Three qubits on a chain with XY exchange, and one mode with anisotropic coupling

With Pauli matrices X, Y, Z and an untruncated oscillator a, in units of a's quantum,
H = 0.5(Z₁ + Z₂ + Z₃) + 0.5(X₁X₂ + Y₁Y₂ + X₂X₃ + Y₂Y₃) + a†a + [(0.6(X₁ + X₂ + X₃) − 0.3i(Y₁ + Y₂ + Y₃))a† + h.c.].
Bound the ground energy E from below, by sums of squares and by constraints on the ground state's moments.

Bounds are rounded outwards (lower ones down, upper ones up). Gaps and percentages come from the printed numbers, unless stated otherwise.

H is real and commutes with Z₁Z₂Z₃(−1)^(a†a) and the relabelling (3 → 1, 1 → 3). A Ritz state with up to 20 quanta gives E ≤ −2.56810588, which is S ≈ 0.654 below the uncoupled level at −1.914. Dropping the square A†A with A = 0.6(X₁ + X₂ + X₃) − 0.3i(Y₁ + Y₂ + Y₃) + a leaves −1.35 + 0.14(Z₁ + Z₂ + Z₃) − 0.22(X₁X₂ + X₂X₃) + 0.32(Y₁Y₂ + Y₂Y₃) − 0.72X₁X₃ − 0.18Y₁Y₃, so E ≥ −2.7597, a gap of 0.29 S.

Any other squares A†A may be dropped too, if what remains acts on the qubits alone. Letting A combine a, a† and qubit operators of the same symmetry gives −2.5966, closing 85% of that gap. Further terms in A, the best pair first, with the runners-up in brackets:
X₁Z₂X₃a and X₁Z₂X₃a†: −2.5907, 88% closed (in their place, the pair with Y₁Y₃a would reach about −2.5928 and that with Z₁Z₃a −2.5933).

Allowing every A that is linear in the oscillator is the same as minimizing ⟨H⟩ over moments of degree 2 with all ⟨A†A⟩ ≥ 0, and gives −2.5703. An eigenstate also has ⟨[H, O]⟩ = 0, which that optimum violates. Of the most violated cases, these four gain most, with shares from unrounded bounds:
[H, X₁X₂X₃a] = −0.6(X₁X₂ + X₁X₃ + X₂X₃) − 0.3(X₁X₂Z₃ + X₁Z₂X₃ + Z₁X₂X₃) − X₁X₂X₃a + i(X₁X₂Y₃a + X₁Y₂X₃a + Y₁X₂X₃a) + 0.6(X₁X₂Z₃a² − X₁X₂Z₃a†a + X₁Z₂X₃a² − X₁Z₂X₃a†a + Z₁X₂X₃a² − Z₁X₂X₃a†a) has the mean 0.051. Imposed alone, it closes 40% of what is left.
[H, X₁a] = −0.6 − 0.3Z₁ − 0.6(X₁X₂ + X₁X₃) + 0.3i(X₁Y₂ + X₁Y₃) − X₁a + iY₁a − iZ₁Y₂a + 0.6(Z₁a² − Z₁a†a) has the mean 0.035. Imposed alone, it closes 38% of what is left.
[H, X₁Z₂a] = −0.6Z₂ + 0.3(X₁X₂ − Z₁Z₂) − 0.6iX₁Y₂ − 0.6X₁Z₂X₃ + 0.3iX₁Z₂Y₃ − iY₂a − X₁Z₂a + iY₁Z₂a + i(X₁X₂Y₃a − X₁Y₂X₃a) − 0.6(X₁X₂a² − X₁X₂a†a − Z₁Z₂a² + Z₁Z₂a†a) − 1.2i(X₁Y₂a² + X₁Y₂a†a) has the mean 0.042. Imposed alone, it closes 35% of what is left.
[H, X₂a] = −0.6 − 0.3Z₂ − 0.6(X₁X₂ + X₂X₃) + 0.3i(Y₁X₂ + X₂Y₃) − X₂a + iY₂a − i(Y₁Z₂a + Z₂Y₃a) + 0.6(Z₂a² − Z₂a†a) has the mean 0.035. Imposed alone, it closes 35% of what is left.
A ground state has ⟨O†[H, O]⟩ ≥ 0 as well, since O cannot lower its energy. One case limits the fourth moment:
O = a²: ⟨1.2(X₁a†²a + X₂a†²a + X₃a†²a) − 0.6i(Y₁a†²a + Y₂a†²a + Y₃a†²a) + 2a†²a²⟩ ≤ 0.

In the table O runs over the products whose commutator fits the degree, and ⟨Oᵢ†[H, Oⱼ]⟩ is a positive matrix. A row keeps the bound from a subset of its constraints if that came out higher.
constraints | moments | lower bound | gap/S | time
degree 2: squares | 67 | −2.5703 | 0.0034 | 10 ms
and [H, O] | 67 | −2.56823 | 1.9e-4 | 20 ms
and O†[H, O] | 67 | −2.56823* | 1.9e-4 | 80 ms
degree 4: squares alone | 161 | −2.5703 | 0.0034 | 0.1 s
and O†[H, O] for O = a² | 161 | −2.56836 | 3.9e-4 | 70 ms
and [H, O] | 161 | −2.56810689 | 1.5e-6 | 80 ms
and O†[H, O] | 161 | −2.56810689* | 1.5e-6 | 1 s
*Proved, but the solver was too inaccurate to tell whether these constraints give more.
Squares of degree 4 alone gain nothing, as their quartic terms cannot cancel. The solver's residuals are bounded with the ground state's ‖aᵏψ‖ ≤ 2.7ᵏ, which follows from taking those powers for O.

With ⟨H⟩ held below the Ritz bound, the sixth row encloses these moments of the equal mixture of ground states:
moment | first row's optimum (uncertified) | proved
⟨Z₁⟩ | −0.273 | [−0.2585, −0.2584]
⟨Z₂⟩ | −0.431 | [−0.4215, −0.4213]
⟨X₁X₂⟩ | 0.840 | [0.8568, 0.8571]
⟨Y₁Y₂⟩ | −0.168 | [−0.1507, −0.1504]
⟨X₁a⟩ | −1.543 | [−1.5643, −1.5640]
⟨iY₁a⟩ | −0.037 | [−0.0496, −0.0495]
⟨X₂a⟩ | −1.449 | [−1.4707, −1.4703]
⟨iY₂a⟩ | 0.069 | [0.0413, 0.0415]
⟨a²⟩ | 2.720 | [2.7417, 2.7423]